Lehmann's bounds on three ¹Ag levels of He₂H₂⁴⁺ (trans chain, R = 1.5 bohr)

Two electrons move in the continuum around fixed nuclei: He(1), H(1), H(2) and He(2) form a chain with bonds R, bond angles of 120° and a dihedral angle of 180°, where R = 1.5. In atomic units Ĥ = h₁ + h₂ + 1/r₁₂, with h = −∇²/2 − 2/r_He(1) − 1/r_H(1) − 1/r_H(2) − 2/r_He(2). Energies omit the nuclear repulsion, 1/1.5 + 2·2/1.5 + 2·2/2.598 + 4/3.969 ≈ 5.881. The point group is C2h, with He(1) at (1.50, 1.30, 0), H(1) at (0.75, 0, 0), H(2) at (−0.75, 0, 0) and He(2) at (−1.50, −1.30, 0). In the sector ¹Ag (totally symmetric), the levels are E₀ ≤ E₁ ≤ …, with each multiplet counted once. Enclose the lowest few together.

Energy bounds are rounded outwards (lower ones and ρ down, upper ones up), and certified gaps are rounded up. Heights above E₀ and their percentages come from the printed bounds.

The states of h below −1.11 are counted by the eigenvalues above 1 of its Birman–Schwinger kernel. Expanding that in 1540 Sturmians, with a bound on the rest, shows that eigenvalue number 18 is at most 0.965, so there are only 17: 6×ag + 6×bu + 3×au + 2×bg. Gaussian orbitals |i⟩ approximate those, and 3×ag + 4×bu + bg + au more allow for correlation. Bounds on their residuals prove h ≥ Σ eᵢ|i⟩⟨i| − 1.11(1 − P), where P projects on all 26. These are the main ones used below, with their radius about the centre of charge, their mean inverse distance from each kind of centre (which shows where they sit) and their e:

orbital | √⟨r²⟩ | ⟨1/r_He(1)⟩ | ⟨1/r_H(1)⟩ | e
1ag | 1.82 | 0.97 | 0.71 | −3.710
1bu | 2.00 | 1.11 | 0.59 | −3.606
2ag | 1.60 | 0.74 | 0.92 | −2.872
2bu | 1.80 | 0.52 | 0.84 | −2.254
3bu | 2.2 | 0.58 | 0.65 | −1.822
3ag | 2.4 | 0.48 | 0.50 | −1.749

Without repulsion a configuration has its bare energy, the sum of its e. A state with an electron outside P is only known to lie above −3.710 − 1.11 = −4.820, a ceiling on every bound from these orbitals. Bazley's projection restores part of the repulsion: by Cauchy–Schwarz, 1/r₁₂ is at least the operator that is (Q r₁₂ Q)⁻¹ on a set Q of configurations and 0 elsewhere, so that replacement lowers every level.

Alone in Q, a configuration is lifted by 1/⟨r₁₂⟩, which is less than its true ⟨1/r₁₂⟩, while the others stay at their bare energies. The lowest few are:

sector | configuration | bare | ⟨r₁₂⟩ | bare + 1/⟨r₁₂⟩ | ⟨1/r₁₂⟩
¹Ag | (1ag)² | −3.710 − 3.710 = −7.420 | 2.256 | −6.98 | 0.698
¹Ag | (1bu)² | −3.606 − 3.606 = −7.212 | 2.417 | −6.80 | 0.759
¹Ag | 1ag 2ag | −3.710 − 2.872 = −6.582 | 2.044 | −6.09 | 0.792
¹Ag | 1bu 2bu | −3.606 − 2.254 = −5.860 | 2.454 | −5.45 | 0.552
¹Ag | (2ag)² | −2.872 − 2.872 = −5.744 | 2.016 | −5.25 | 0.709
¹Ag | 1ag 3ag | −3.710 − 1.749 = −5.459 | 2.751 | −5.10 | 0.512
¹Ag | 1bu 3bu | −3.606 − 1.822 = −5.428 | 2.573 | −5.04 | 0.600

That projection supplies a ρ ≤ Eₙ. Take the lowest n Ritz functions ψ of K correlated Gaussians, with upper bounds λ and residuals r = (Ĥ − λ)ψ. If their matrix of (Ĥ − x)(Ĥ − ρ) has k negative eigenvalues, then at least k levels lie between x and ρ, so Eₙ₋ₖ > x. That is Lehmann's bound. Even with half its kinetic energy, h is certified to stay above −6.9. So with T the electrons' kinetic energy and any s > 0, Ĥ + c ≥ (T + s)/2 for c = 13.8 + s/2. Dividing the product by Ĥ + c gives a weighted bound, in which (ρ + c)μ takes the place of ‖r‖² when x is near λ, for a certified μ ≥ 2⟨r|(T + s)⁻¹|r⟩. For comparison, "one by one" estimates the gap from applying that to single functions from the top down, each taking as its ρ the better of the result for the level above and Bazley's bound on it.

¹Ag has 9·10/2 (ag⊗ag) + 10·11/2 (bu⊗bu) + 4·5/2 (au⊗au) + 3·4/2 (bg⊗bg) = 116 configurations. With Q made from the lowest orbitals:

orbitals | size of Q | E₀ ≥ | E₁ ≥ | E₂ ≥ | E₃ ≥
1 | 1 | −7.212 | −6.977 | −6.582 | −5.860
2 | 2 | −7.039 | −6.582 | −6.488 | −5.860
3 | 4 | −7.032 | −6.478 | −5.954 | −5.860
4 | 6 | −7.031 | −6.475 | −5.950 | −5.459
6 | 10 | −7.030 | −6.470 | −5.930 | −5.459
9 | 18 | −7.028 | −6.462 | −5.927 | −5.414
13 | 34 | −7.028 | −6.454 | −5.920 | −5.410
17 | 51 | −7.028 | −6.451 | −5.911 | −5.408
21 | 76 | −7.026 | −6.439 | −5.904 | −5.404
26 | 116 | −7.026 | −6.420 | −5.885 | −5.396

Take n = 3, ρ = −5.396, s = 5 and c = 16.3. In brackets is each Ritz value's gap to its weighted lower bound, with both rounded outwards:

K | λ₀ | λ₁ | λ₂ | seconds
12 | −6.987 (0.755) | −6.332 (1.030) | −5.769 (1.319) | 0.9
24 | −7.014 (0.108) | −6.361 (0.291) | −5.805 (0.632) | 1.9
48 | −7.0210 (0.0209) | −6.372 (0.046) | −5.819 (0.136) | 4.0
96 | −7.0222 (0.0035) | −6.3742 (0.0083) | −5.821 (0.021) | 12
192 | −7.02247 (0.00045) | −6.37460 (0.00100) | −5.8220 (0.0029) | 38
384 | −7.022500 (0.000050) | −6.37463 (0.00015) | −5.82212 (0.00043) | 180

At K = 384, the certified gaps compare with the estimates from the matrix's diagonal alone:

level | ‖r‖²/(ρ − λ) | unweighted gap | μ(ρ + c)/(ρ − λ) | weighted gap | one by one
E₀ | 0.136/1.626500 ≈ 0.084 | 0.085 | 7.34×10⁻⁶·10.904/1.626500 ≈ 4.9×10⁻⁵ | 0.000050 | 0.00011
E₁ | 0.109/0.97863 ≈ 0.11 | 0.12 | 1.21×10⁻⁵·10.904/0.97863 ≈ 0.00013 | 0.00015 | 0.00023
E₂ | 0.124/0.42612 ≈ 0.29 | 0.30 | 1.66×10⁻⁵·10.904/0.42612 ≈ 0.00042 | 0.00043 | 0.00042

level | leading configurations (uncertified) | best enclosure | height above E₀
E₀ | (1ag)² 63%, (1bu)² 35% | [−7.022550, −7.022500] | —
E₁ | (1bu)² 47%, (1ag)² 31% | [−6.37478, −6.37463] | [0.647720, 0.647920] (±0.015%)
E₂ | 1ag 2ag 69%, (1bu)² 13% | [−5.82255, −5.82212] | [1.199950, 1.200430] (±0.020%)